A ferromagnet with one antiferromagnetic bond on a graph of seven sites and nine bonds

For spins ½, Dᵢⱼ = 1/4 − Sᵢ·Sⱼ projects a pair on its singlet. Up to which K is the polarized state, of energy 0, a ground state?
  (a) H = D₁₃ + D₂₄ + D₃₅ + 2D₄₅ + 3D₄₆ + D₄₇ + D₅₆ + 3D₅₇ − K·D₁₂
  (b) H = D₁₂ + D₁₃ + D₂₄ + D₃₅ + D₄₅ + 2D₄₆ + 2D₄₇ + 2D₅₆ − K·D₅₇
  (c) H = D₁₂ + D₁₃ + D₂₄ + D₃₅ + D₄₅ + D₄₆ + D₄₇ + D₅₆ − K·D₅₇
  (d) H = 2D₁₂ + 2D₁₃ + 3D₂₄ + 2D₄₅ + 2D₄₆ + 2D₄₇ + 2D₅₆ + 2D₅₇ − K·D₃₅

Bounds are rounded outwards (lower ones down, upper ones up).

(a) By the octopus inequality of Caputo, Liggett and Richthammer, a star of positive couplings obeys Σᵢ JᵢDₖᵢ ≥ Σ JᵢJⱼDᵢⱼ/ΣJ, summed over the pairs of its ends, just as a star of conductances equals a mesh. Remove sites 3, 6, 7, 4 and 5 in turn:
  D₁₃ + D₃₅ ≥ (1/2)D₁₅
  3D₄₆ + D₅₆ ≥ (3/4)D₄₅, making (11/4)D₄₅
  D₄₇ + 3D₅₇ ≥ (3/4)D₄₅, making (7/2)D₄₅
  D₂₄ + (7/2)D₄₅ ≥ (7/9)D₂₅
  (1/2)D₁₅ + (7/9)D₂₅ ≥ (7/23)D₁₂
So H ≥ (7/23 − K)D₁₂, whatever the number of flipped spins.

One flipped spin with amplitudes cᵢ has 2⟨ψ|Dᵢⱼ|ψ⟩ = (cᵢ − cⱼ)². Take the network's voltages, in reverse order: c₁ = 46, c₂ = 0,
  c₅ = (9c₁ + 14c₂)/23 = 18
  c₄ = (2c₂ + 7c₅)/9 = 14
  c₇ = (c₄ + 3c₅)/4 = 17
  c₆ = (3c₄ + c₅)/4 = 15
  c₃ = (c₁ + c₅)/2 = 32
Then 2⟨ψ|H|ψ⟩ = 14² + 14² + 14² + 2·4² + 3·1² + 3² + 3² + 3·1² − 46²K = 644 − 2116K. The threshold is exactly K = 7/23 ≈ 0.3043.

Subtracting the mean of c leaves this unchanged, and makes the squared norm 4174 − 142²/7 = 9054/7. At K = 1, then, the ground-state energy is at least 7/23 − 1 = −16/23 ≥ −0.6957 and at most (644 − 2116)/(2·(9054/7)) = −2576/4527 ≤ −0.5690. Numerically (uncertified) it is −0.620.

(b) Remove sites 1, 2, 3, 6 and 4 in turn:
  D₁₂ + D₁₃ ≥ (1/2)D₂₃
  (1/2)D₂₃ + D₂₄ ≥ (1/3)D₃₄
  (1/3)D₃₄ + D₃₅ ≥ (1/4)D₄₅, making (5/4)D₄₅
  2D₄₆ + 2D₅₆ ≥ D₄₅, making (9/4)D₄₅
  (9/4)D₄₅ + 2D₄₇ ≥ (18/17)D₅₇
So H ≥ (18/17 − K)D₅₇.

The voltages are c₅ = 17, c₇ = 0,
  c₄ = (9c₅ + 8c₇)/17 = 9
  c₆ = (c₄ + c₅)/2 = 13
  c₃ = (3c₅ + c₄)/4 = 15
  c₂ = (2c₄ + c₃)/3 = 11
  c₁ = (c₂ + c₃)/2 = 13
Then 2⟨ψ|H|ψ⟩ = 2² + 2² + 2² + 2² + 8² + 2·4² + 2·9² + 2·4² − 17²K = 306 − 289K. The threshold is exactly K = 18/17 ≈ 1.0588.

The squared norm becomes 1054 − 78²/7 = 1294/7. At K = 2, then, the ground-state energy is at least 18/17 − 2 = −16/17 ≥ −0.9412 and at most (306 − 578)/(2·(1294/7)) = −476/647 ≤ −0.7357. Numerically it is −0.809.

(c) Remove sites 1, 2, 3, 6 and 4 in turn:
  D₁₂ + D₁₃ ≥ (1/2)D₂₃
  (1/2)D₂₃ + D₂₄ ≥ (1/3)D₃₄
  (1/3)D₃₄ + D₃₅ ≥ (1/4)D₄₅, making (5/4)D₄₅
  D₄₆ + D₅₆ ≥ (1/2)D₄₅, making (7/4)D₄₅
  (7/4)D₄₅ + D₄₇ ≥ (7/11)D₅₇
So H ≥ (7/11 − K)D₅₇.

The voltages are c₅ = 11, c₇ = 0,
  c₄ = (7c₅ + 4c₇)/11 = 7
  c₆ = (c₄ + c₅)/2 = 9
  c₃ = (3c₅ + c₄)/4 = 10
  c₂ = (2c₄ + c₃)/3 = 8
  c₁ = (c₂ + c₃)/2 = 9
Then 2⟨ψ|H|ψ⟩ = 1² + 1² + 1² + 1² + 4² + 2² + 7² + 2² − 11²K = 77 − 121K. The threshold is exactly K = 7/11 ≈ 0.6364.

The squared norm becomes 496 − 54²/7 = 556/7. At K = 1, then, the ground-state energy is at least 7/11 − 1 = −4/11 ≥ −0.3637 and at most (77 − 121)/(2·(556/7)) = −77/278 ≤ −0.2769. Numerically it is −0.293.

(d) Remove sites 1, 2, 6, 7 and 4 in turn:
  2D₁₂ + 2D₁₃ ≥ D₂₃
  D₂₃ + 3D₂₄ ≥ (3/4)D₃₄
  2D₄₆ + 2D₅₆ ≥ D₄₅, making 3D₄₅
  2D₄₇ + 2D₅₇ ≥ D₄₅, making 4D₄₅
  (3/4)D₃₄ + 4D₄₅ ≥ (12/19)D₃₅
So H ≥ (12/19 − K)D₃₅.

The voltages are c₃ = 38, c₅ = 0,
  c₄ = (16c₅ + 3c₃)/19 = 6
  c₇ = (c₄ + c₅)/2 = 3
  c₆ = (c₄ + c₅)/2 = 3
  c₂ = (3c₄ + c₃)/4 = 14
  c₁ = (c₂ + c₃)/2 = 26
Then 2⟨ψ|H|ψ⟩ = 2·12² + 2·12² + 3·8² + 2·6² + 2·3² + 2·3² + 2·3² + 2·3² − 38²K = 912 − 1444K. The threshold is exactly K = 12/19 ≈ 0.6316.

The squared norm becomes 2370 − 90²/7 = 8490/7. At K = 1, then, the ground-state energy is at least 12/19 − 1 = −7/19 ≥ −0.3685 and at most (912 − 1444)/(2·(8490/7)) = −931/4245 ≤ −0.2193. Numerically it is −0.229.